Is there a gap in a qutrit chain with the moves 01 ↔ 22 and 02 ↔ 20?

Each site of an infinite chain has the states |0⟩, |1⟩, |2⟩, and H = Σhᵢ, where hᵢ acts on 2 consecutive sites as P₁ + P₂ + P₃, with orthogonal projectors on
P₁: |01⟩ − 2|22⟩
P₂: |02⟩ − 2|20⟩
P₃: the span of |10⟩, |11⟩, |12⟩
Bound Δ, the infimum of the positive spectrum over all finite defects and domain walls between zero-energy states.

All bounds are rounded outwards (lower ones down, upper ones up). The percentage after “at least” comes from the printed bounds, and is rounded down.

The moves conserve the count 2N(1) + N(2). Up to period 3, the repeating pattern on which no term acts is 0.

Upper bounds. H maps a finite defect in such patterns only to other shapes and positions of it, and any positive level among these is at least Δ (z is the Bloch phase per step, tried at ±1). A search of hundreds of defects for low levels gave this example:
- …000 2 000… only hops, in steps of 1. On it 5H = 5 − 2z − 2z⁻¹. At z = 1 this is 1/5.

On 3 sites, h₁+h₂ splits the strings on which it acts into connected classes:
001 010 022 202 220: [[1,0,−2,0,0], [0,6,0,0,−2], [−2,0,5,−2,0], [0,0,−2,5,−2], [0,−2,0,−2,8]]/5, characteristic polynomial (x − 1)(625x⁴ − 2500x³ + 3025x² − 1050x + 4), eigenvalues 0.00385, 0.591, 1, 1.41, …
002 020 200: [[1,−2,0], [−2,5,−2], [0,−2,4]]/5, eigenvalues 0, 3/5, 7/5
011 221: [[6,−2], [−2,4]]/5, characteristic polynomial 5x² − 10x + 4, eigenvalues (5 − √5)/5, (5 + √5)/5
012 021 201 222: [[6,0,0,−2], [0,1,−2,0], [0,−2,5,−2], [−2,0,−2,8]]/5, characteristic polynomial 125x⁴ − 500x³ + 625x² − 250x + 4, eigenvalues 0.0167, 0.818, 1.18, 1.98
100 (and 4 more with this spectrum): 1
101 122 (and 1 more with this spectrum): [[6,−2], [−2,9]]/5, eigenvalues 1, 2
110 (and 2 more with this spectrum): 2

Lower bounds. Let εₘ be the least nonzero level of m consecutive terms with open ends. Terms more than 1 apart commute, so their products are ≥ 0, and ‖h‖ ≤ 1. Squaring the block and adding its translates, as Knabe did, then gives Δ ≥ (mεₘ − 1)/(m − 1), which no length below makes positive. A semidefinite program also finds a γ for which H² − γH splits into positive m-term pieces and positive distant products, so Δ ≥ γ.
m | largest matrix | εₘ ≥ | in the class of | unknowns in the program | γ | seconds
2 | 5 | 0.00385 | 001 | 5 | fails (≈ −0.88) | 0.03
3 | 12 | 0.00409 | 0001 | 45 | 0.199999 | 0.2
4 | 30 | 0.00410 | 00001 | – | not run | 0.05
5 | 76 | 0.00410 | 000001 | – | not run | 0.1
6 | 196 | 0.00410 | 0000001 | – | not run | 0.4

A short certificate, checked exactly, is M = (5/6){h₁,h₂} + (1/6){h₂,h₃} + {h₁,h₃} + ΣᵢΣ_P aᵢ(P) Pᵢ ≥ 0, where h = ΣP:
projector | a₁, a₂, a₃ | 1 − Σa
P₁ | 0, 1/2, 3/10 | 1/5
P₂ | 1/3, 2/5, 1/15 | 1/5
P₃ | 1/3, 1/3, 2/15 | 1/5
The anticommutators have total weight 1 at each distance up to 2, as in H², and farther terms commute and have products ≥ 0. So the translates of M add up to at most H² − (1/5)H, and Δ ≥ 1/5. On the tightest classes of connected states on which a term acts, M is
the 9 strings connected to 0001: eigenvalues 0.0000575, 0.00641, 0.120, 0.235, …
0002 0020 0200 2000: [[1,−3,2,0], [−3,14,−21,10], [2,−21,49,−30], [0,10,−30,20]]/75, characteristic polynomial x²(225x² − 252x + 23), eigenvalues 0 (×2), (42 − √1189)/75, (42 + √1189)/75
the 9 strings connected to 0011: eigenvalues 0.00710, 0.123, 0.150, 0.392, …
the 12 strings connected to 0012: eigenvalues 0.00235, 0.0164, 0.135, 0.163, …

The certificate meets the defect's level, so Δ = 1/5 exactly. The level ε₆ ≤ 0.00411, with ≈0, ≈0, <1, 3, 52, 45% of its energy on successive terms, lies at least 97% below Δ: the ends put it inside the bulk gap.